Confining the equilibrium size of ¹A₂u in two electrons on four charges 3/4 (square)

Two electrons move in the continuum around fixed point charges: X(1), X(2), X(3) and X(4) go round a square of side R. In atomic units Ĥ = h₁ + h₂ + 1/r₁₂ + C/R, with h = −∇²/2 − (3/4)/r_X(1) − (3/4)/r_X(2) − (3/4)/r_X(3) − (3/4)/r_X(4). Here C/R is the centres' exact repulsion, so C is 4·(9/16)/1 + 2·(9/16)/1.414 ≈ 3.05. The point group is D4h, with X(1) at (0.71, 0, 0)R, X(2) at (0, 0.71, 0)R, X(3) at (−0.71, 0, 0)R and X(4) at (0, −0.71, 0)R. E(R) is the lowest level in ¹A₂u (transforming like z). Where is its minimum, with the shape held fixed?

Bounds are rounded outwards (lower ones down, upper ones up), C is rounded down in the bound for small R, and each chord's constant term comes from its rounded slope. Gaps and the percentage come from the printed numbers, and the gaps are rounded up.

At each size, h is replaced by certified lower bounds on its levels, and 1/r₁₂ by the smaller (Q r₁₂ Q)⁻¹ on a set Q of orbital pairs. That is Bazley's lower bound on E, and it also gives a ρ below the next level. A normalized ψ of K correlated Gaussians gives the upper bound λ, with residual r = (Ĥ − λ)ψ. For a shift c that makes Ĥ + c positive, (Ĥ − E)(Ĥ − ρ)/(Ĥ + c) ≥ 0. This weighted form of Temple's inequality puts E within the gap μ(ρ + c)/(ρ − λ) of λ, for a certified μ ≥ ⟨r|(Ĥ + c)⁻¹|r⟩, rounded up far enough to cover the rounding of λ. An uncertified scan with a small basis locates the well and guides the choice of sizes. At R = 3.73, where ρ = −0.343 and c = 1.974:

K | λ | weighted gap
8 | −0.4241 | 0.00219·1.631/0.0811 ≤ 0.0441
16 | −0.42493 | 0.000393·1.631/0.08193 ≤ 0.00783
32 | −0.42508 | 5.23×10⁻⁵·1.631/0.08208 ≤ 0.00104
64 | −0.425098 | 8.44×10⁻⁶·1.631/0.082098 ≤ 0.000168
128 | −0.4251014 | 1.70×10⁻⁶·1.631/0.0821014 ≤ 0.0000338

The well's lowest upper bound is U = −0.4251014, at R = 3.73. Other sizes, each with its own c, can do with fewer Gaussians where they lie well above that:

R | Bazley | ρ | K | λ | weighted gap | best lower bound L | seconds
1.8 | −0.2805 | −0.119 | 8 | −0.2724 | 0.00193·2.61/0.1534 ≤ 0.0329 | −0.2805 | 12
3.05 | −0.4235 | −0.323 | 64 | −0.417650 | 7.23×10⁻⁶·1.709/0.094650 ≤ 0.000131 | −0.417781 | 42
3.52 | −0.4289 | −0.338 | 128 | −0.4245553 | 1.56×10⁻⁶·1.647/0.0865553 ≤ 0.0000297 | −0.4245850 | 120
3.66 | −0.4290 | −0.341 | 128 | −0.4250437 | 1.28×10⁻⁶·1.637/0.0840437 ≤ 0.0000250 | −0.4250687 | 130
3.73 | −0.4290 | −0.343 | 128 | −0.4251014 | 1.70×10⁻⁶·1.631/0.0821014 ≤ 0.0000338 | −0.4251352 | 130
3.81 | −0.4287 | −0.344 | 128 | −0.4250372 | 1.62×10⁻⁶·1.627/0.0810372 ≤ 0.0000326 | −0.4250698 | 120
3.95 | −0.4283 | −0.346 | 128 | −0.4246377 | 1.74×10⁻⁶·1.633/0.0786377 ≤ 0.0000362 | −0.4246739 | 140
4.45 | −0.4239 | −0.368 | 64 | −0.421170 | 9.03×10⁻⁶·1.618/0.053170 ≤ 0.000275 | −0.421445 | 41
6 | −0.4063 | −0.382 | 8 | −0.4038 | 0.00189·1.681/0.0218 ≤ 0.1458 | −0.4063 | 12
10 | −0.3828 | −0.354 | 8 | −0.3803 | 0.00200·1.912/0.0263 ≤ 0.1454 | −0.3828 | 12
18 | −0.3804 | −0.381 | 32 | −0.368 | no bound | −0.3804 | 17

Scaling lengths by R turns R²Ĥ into a kinetic energy plus R times a fixed potential, so R²E is concave and lies above its chords. Between sizes a and b, R²(E − U) is therefore at least its own chord less |U|(R − a)(b − R). Give each size with L > U the reach w = R√((L − U)/|U|), rounded down. By Cauchy–Schwarz, E stays above U between two sizes whose reaches add up to more than the step between them:

R | L − U | w | w + next w, against the step
1.8 | 0.1446014 | 1.04 | 1.44 > 1.25
3.05 | 0.0073204 | 0.4 | 0.522 > 0.47
3.52 | 0.0005164 | 0.122 | 0.1541 > 0.14
3.66 | 0.0000327 | 0.0321 | —
3.73 | −0.0000338 | no reach | —
3.81 | 0.0000316 | 0.0328 | 0.1578 > 0.14
3.95 | 0.0004275 | 0.125 | 0.537 > 0.5
4.45 | 0.0036564 | 0.412 | 1.672 > 1.55
6 | 0.0188014 | 1.26 | 4.41 > 4
10 | 0.0423014 | 3.15 | 8.98 > 8
18 | 0.0447014 | 5.83 | —

For small R, uniting the centres and dropping the electrons' repulsion (1s², charge 3) gives E ≥ −9 + 3.0454/R, which is at least 1.15 up to R = 0.3. Its reach there is 0.577, and 1.617 > 1.5 joins it to R = 1.8. Over R ≤ 18, then, E is lowest between R = 3.66 and 3.81 (±2.0%), which proves a local minimum. The chords there, rounded down to R²E ≥ 5.8513282 − 3.1544750R and 5.9974603 − 3.1936525R, keep E above −0.425148 and −0.425156, so that minimum is in [−0.425156, −0.4251014]. Reaching R = 18 from there costs at least 0.0447014. The minimum is at least 0.137344 above separated centres with one 1s electron on a charge 3/4 and one 1s electron on another charge 3/4 (−9/32 − 9/32 = −0.5625). Bazley's bounds alone first exceed U at R = 3.05 and 4.45, going outwards.